Casimir inequalities for the spin-½ Heisenberg chain of corner-sharing triangular bipyramids

Each cell n ∈ ℤ has spins aₙ, bₙ, cₙ and dₙ of length ½ (ħ = 1), and

H = Σₙ [2 (aₙ·bₙ + aₙ·cₙ + aₙ·dₙ + bₙ·aₙ₊₁ + cₙ·aₙ₊₁ + dₙ·aₙ₊₁) + bₙ·cₙ + bₙ·dₙ + cₙ·dₙ].

Bound the ground-state energy per cell, e, in exact rationals by adding angular momenta.

Bounds and percentage ranges are rounded outwards (lower ends down, upper ends up), but a fraction's decimal after ≈ is rounded to the nearest. The gap and percentages come from the printed bounds.

Averaged over n, let x = ⟨aₙ·bₙ + aₙ·cₙ + aₙ·dₙ + bₙ·aₙ₊₁ + cₙ·aₙ₊₁ + dₙ·aₙ₊₁⟩/6 and y = ⟨bₙ·cₙ + bₙ·dₙ + cₙ·dₙ⟩/3, so that e = 12x + 3y. A block here is two groups of spins, with one coupling inside each and one between them. The pairs in a group of total length A add up to [A(A + 1) − Σs(s + 1)]/2, and groups of lengths A ≥ B have a scalar product in [−B(A + 1), AB]. A block's lowest level, averaged over its images under the lattice's symmetries, is a linear inequality on the means, and a linear program combines these.

Single bonds give x ≥ −3/4 and y ≥ −3/4, so e ≥ −9 − 9/4 = −45/4 = −11.25.

Blocks of three spins:
- a₁·(b₁ + c₁) ≥ −½×(1 + 1), so x ≥ −1/2 (the last optimum had −3/4).
- (a₁ + b₁ + c₁)² ≥ 3/4 (spin ½ or more) puts its three pairs' sum at or above (3/4 − 3×3/4)/2, so 2x + y ≥ −3/4 (was −9/4).
Then e = 6x + 3(2x + y) ≥ −3 − 9/4 = −21/4 = −5.25. An optimal point is x = −1/2, y = 1/4.

Blocks of four spins:
- a₁·(b₁ + c₁ + d₁) ≥ −½×(3/2 + 1), so x ≥ −5/12 (was −1/2).
- With b₁ + c₁ + d₁ of length ½ or 3/2, 3 a₁·(b₁ + c₁ + d₁) + b₁·c₁ + b₁·d₁ + c₁·d₁ is at least −9/4 − 3/4 = −3 or −15/4 + 3/4 = −3, so 3x + y ≥ −1 (was −5/4).
Then e = 3x + 3(3x + y) ≥ −5/4 − 3 = −17/4 = −4.25. An optimal point is x = −5/12, y = 1/4.

Blocks of five spins:
- a₂·(b₁ + c₁ + d₁ + b₂) ≥ −½×(2 + 1), so x ≥ −3/8 (was −5/12).
- With b₁ + c₁ + d₁ of length ½ or 3/2, (a₁ + a₂)·(b₁ + c₁ + d₁) + b₁·c₁ + b₁·d₁ + c₁·d₁ is at least −1 − 3/4 = −7/4 or −5/2 + 3/4 = −7/4, so 2x + y ≥ −7/12.
Then e = 6x + 3(2x + y) ≥ −9/4 − 7/4 = −4. An optimal point is x = −3/8, y = 1/6.

Blocks of six spins:
- a₂·(b₁ + c₁ + d₁ + b₂ + c₂) ≥ −½×(5/2 + 1), so x ≥ −7/20 (was −3/8).
Then e = 6x + 3(2x + y) ≥ −21/10 − 7/4 = −77/20 = −3.85. An optimal point is x = −7/20, y = 7/60.

Bring in the uncoupled p = ⟨bₙ·cₙ₊₁ + bₙ·dₙ₊₁ + cₙ·bₙ₊₁ + cₙ·dₙ₊₁ + dₙ·bₙ₊₁ + dₙ·cₙ₊₁⟩/6 and q = ⟨bₙ·bₙ₊₁ + cₙ·cₙ₊₁ + dₙ·dₙ₊₁⟩/3, which must cancel in the end:
- With b₁ + c₁ + d₁ + b₂ + c₂ of length ½, 3/2 or 5/2, 5 a₂·(b₁ + c₁ + d₁ + b₂ + c₂) + b₁·c₁ + b₁·d₁ + b₁·b₂ + b₁·c₂ + c₁·d₁ + c₁·b₂ + c₁·c₂ + d₁·b₂ + d₁·c₂ + b₂·c₂ is at least −15/4 − 3/2 = −21/4, −25/4 + 0 = −25/4 or −35/4 + 5/2 = −25/4, so 25x + 4y + 4p + 2q ≥ −25/4.
- With b₁ + c₁ + d₁ of length ½ or 3/2, −3 b₂·(b₁ + c₁ + d₁) + b₁·c₁ + b₁·d₁ + c₁·d₁ is at least −3/4 − 3/4 = −3/2 or −9/4 + 3/4 = −3/2, so y − 2p − q ≥ −1/2.
- With b₁ + c₁ + d₁ and b₂ + c₂ of lengths (½, 0), (½, 1), (3/2, 0) or (3/2, 1), −6 (b₂ + c₂)·(b₁ + c₁ + d₁) + 4 (b₁·c₁ + b₁·d₁ + c₁·d₁) + 3 b₂·c₂ is at least 0 − 3 − 9/4 = −21/4, −3 − 3 + 3/4 = −21/4, 0 + 3 − 9/4 = 3/4 or −9 + 3 + 3/4 = −21/4, so 5y − 8p − 4q ≥ −7/4.
Then e = (12/25)(25x + 4y + 4p + 2q) + (12/25)(y − 2p − q) + (3/25)(5y − 8p − 4q) ≥ −3 − 6/25 − 21/100 = −69/20 = −3.45. An optimal point is x = −7/20, y = 1/4, p = 1/4, q = 1/4.

All two-group blocks of up to six among seven consecutive spins (ordered a₁, b₁, c₁, d₁, a₂, …), with 7 unknowns, stay at −69/20. The uncoupled p and q were picked with hindsight, by trying subsets of the means in this program's certificate.

From above, take products of blocks in which two groups at full length are coupled to their least total spin. The projection theorem gives the moments, and a bond between blocks has their product. Periods of 1 and 2 cells were searched.
- Single spins, repeated every cell: point a₁ up and b₁, c₁, d₁ down. Then x = −1/4 and y = 1/4, so e ≤ −9/4 = −2.25.
- Pairs: nothing lower was found.
- Up to four spins, repeated every cell: couple c₁ + d₁ + b₂ (spin 3/2) with a₂ to total spin 1, pointing up, so that, for example, ⟨c₁·a₂⟩ = −5/12, ⟨cᶻ₁⟩ = 5/12 and ⟨aᶻ₂⟩ = −1/4. Then x = (−3×5/12 − 3×5/48)/6 = −25/96 and y = (2×25/144 + 1/4)/3 = 43/216, so e ≤ −91/36 ≈ −2.5278.

Numerically, weighted clusters of 13 spins certify e ≥ −3.215 (9 s for the best cluster tried), and a matrix-product state of bond dimension 32 certifies e ≤ −3.184 (1 s). The gap between the rational bounds −69/20 and −91/36 is 0.922, about 29% of |e| ≈ 3.184. By the numerical bounds, the rational lower bound's own error is 25 to 29% of that gap.

The matrix-product state has x = −0.3279, y = 0.2500, p = 0.2313 and q = 0.2313 (uncertified). Its excess over −69/20 is the sum of each inequality's slack times its multiplier:

inequality | slack | multiplier | product
25x + 4y + 4p + 2q ≥ −25/4 | 0.4403 | 12/25 | 0.2113
y − 2p − q ≥ −1/2 | 0.0561 | 12/25 | 0.0269
5y − 8p − 4q ≥ −7/4 | 0.2244 | 3/25 | 0.0269

These products, from the rounded means, add up to 0.2651.

With coupling J on the y bonds, e = 12x + 3Jy. Keep to coupled pairs. Other blocks then matter too:
- (b₁ + c₁ + d₁)² ≥ 3/4 (spin ½ or more) puts its three pairs' sum at or above (3/4 − 3×3/4)/2, so y ≥ −1/4.

J | optimal x, y | e ≥
0 to 2 | −7/20, 7/60 | −21/5 + (7/20)J
2 to 8 | −1/6, −1/4 | −2 − (3/4)J